Quantum bond vibrations in a C₁₆H₁₂ skeleton with two six-membered rings and one eight-membered ring

In a Su–Schrieffer–Heeger model without Coulomb terms, 16 π electrons in all, each of spin ½, move on 16 carbon atoms, bonded along 1–2–3–4–5–6–1, 3–12–11–10–9–8–7–4, 9–16–15–14–13–10. The one-electron matrix h has −t on each of the 18 bonds, and each t is the coordinate of its own untruncated oscillator, with the potential (t − 1)²/κ and the quantum ω. In units of an unstrained bond's hopping, κ = 0.6 and ω = 0.2. Enclose the ground energy E, counted from the free oscillators' zero-point energy.

Bounds are rounded outwards (lower ones down, upper ones up), and both terms of a bond's energy are rounded so as to lower it. The tables' gaps come from the printed numbers.

At t = 1, det(x + h) = (x⁴ + 3x³ − 4x − 1)(x⁴ − 3x³ + 4x − 1)(x⁴ + x³ − 4x² − 2x + 3)(x⁴ − x³ − 4x² + 2x + 3). The occupied Hückel levels are −2.356, −2.127, −1.576, −1.477, −1.197, −1.095, −0.747, −0.262, which before rounding give −21.677. A Lewis structure that doubles 1–6, 2–3, 4–5, 7–8, 9–16, 10–13, 11–12, 14–15, at t = 1.6, gives E ≤ −8·2.6 = −20.8.

At any geometry the electrons' energy is at least −tr|X|, with X = h − μ, and tr|X| ≤ tr(A + XA⁻¹X)/2 for every matrix A > 0. That is quadratic in the t's, so H lies above a set of softened harmonic oscillators. For μ = 0 and a diagonal A, each atom adds −A/2. A bond gains −ct², with c the mean of 1/A on its two atoms, and its ground energy is −c/(1 − κc) + (ω/2)(√(1 − κc) − 1).
A = 2.1, as in McClelland's bound, gives E ≥ −16·1.05 − 18(0.6667 + 0.0155) = −29.0796. Better, take A = 2 on the twelve atoms with two bonds and 2.4 on the four atoms with three bonds:
eight bonds of type 2–2: c = 1/2, 1 − κc = 7/10, energy −0.7143 − 0.0164
eight bonds of type 2–3: c = 11/24, 1 − κc = 29/40, energy −0.6322 − 0.0149
two bonds of type 3–3: c = 5/12, 1 − κc = 3/4, energy −0.5556 − 0.0134
So E ≥ −(12·2 + 4·2.4)/2 − 8·0.7307 − 8·0.6471 − 2·0.569 = −28.9604.

From above, relaxing the bonds to t = 1 + κp, with p the bond order, moves the levels to −3.17, −2.89, −2.16, −2.05, −1.59, −1.49, −1.10, −0.55, at an elastic cost of 4.170. From the unrounded levels, that determinant gives E ≤ −25.810, and mixing in states with one phonon and one electron–hole pair gives E ≤ −25.904 (20 ms). The unrounded levels' HOMO–LUMO gap goes from 0.525 to 1.091. The tables give upper minus lower bound relative to the upper bound's gain over Hückel, here 4.227. The choice A = |X|, with μ at the Fermi level, makes the inequality exact at one geometry. At the relaxed one its diagonal is 1.84, 1.81, 2.09, 2.09, 1.81, 1.84, 1.76, 1.76, 2.09, 2.09, 1.76, 1.76, 1.81, 1.84, 1.84, 1.81. The first two rows are worked above, and each later bound is a separate certificate with a full matrix A.
A | E ≥ | gap
a number | −29.0796 | 75%
by number of bonds | −28.9604 | 72%
|X| with every t ≈ 1.36 | −27.087 | 28%
|X| at the relaxed geometry | −26.248 | 8.1%
optimized (10 ms) | −26.238 | 7.9%

At the relaxed geometry the comparison potential touches the true one and is convex, so for classical nuclei that geometry is the global minimum (to 10⁻⁶ in energy). The optimized A leaves frequencies of 0.64 to 0.87 times ω. Against the determinant it loses 0.428, 2.3% of that in the potential's minimum and 97.7% in zero-point energy, while the phonon admixture gains 0.094. Uncertified:
bonds | Hückel p | relaxed t | mean t in the lower bound
1–2, 5–6, 13–14, 15–16 | 0.65 | 1.39 | 1.39
1–6, 14–15 | 0.67 | 1.40 | 1.39
2–3, 4–5, 9–16, 10–13 | 0.63 | 1.39 | 1.37
3–4, 9–10 | 0.55 | 1.34 | 1.33
3–12, 4–7, 8–9, 10–11 | 0.40 | 1.21 | 1.23
7–8, 11–12 | 0.83 | 1.53 | 1.50

one change | range of relaxed t | E ≥, relaxed A | E ≥, optimized A | E ≤ | gap
ω = 0.03 | as above | −25.876 | −25.876 | −25.825 | 1.2%
ω = 0.3 | as above | −26.467 | −26.444 | −25.946 | 12%
ω = 0.5 | as above | −26.905 | −26.845 | −26.020 | 19%
ω = 1 | as above | −27.999 | −27.786 | −26.168 | 36%
κ = 0.1 | 1.04 to 1.08 | −22.456 | −22.454 | −22.381 | 10%
κ = 0.2 | 1.08 to 1.17 | −23.225 | −23.222 | −23.085 | 9.7%
κ = 0.3 | 1.11 to 1.26 | −23.988 | −23.982 | −23.789 | 9.1%
κ = 1.2 | 1.36 to 2.09 | −30.708 | −30.693 | −30.154 | 6.4%
κ = 1.5 | 1.42 to 2.38 | −32.926 | −32.909 | −32.290 | 5.8%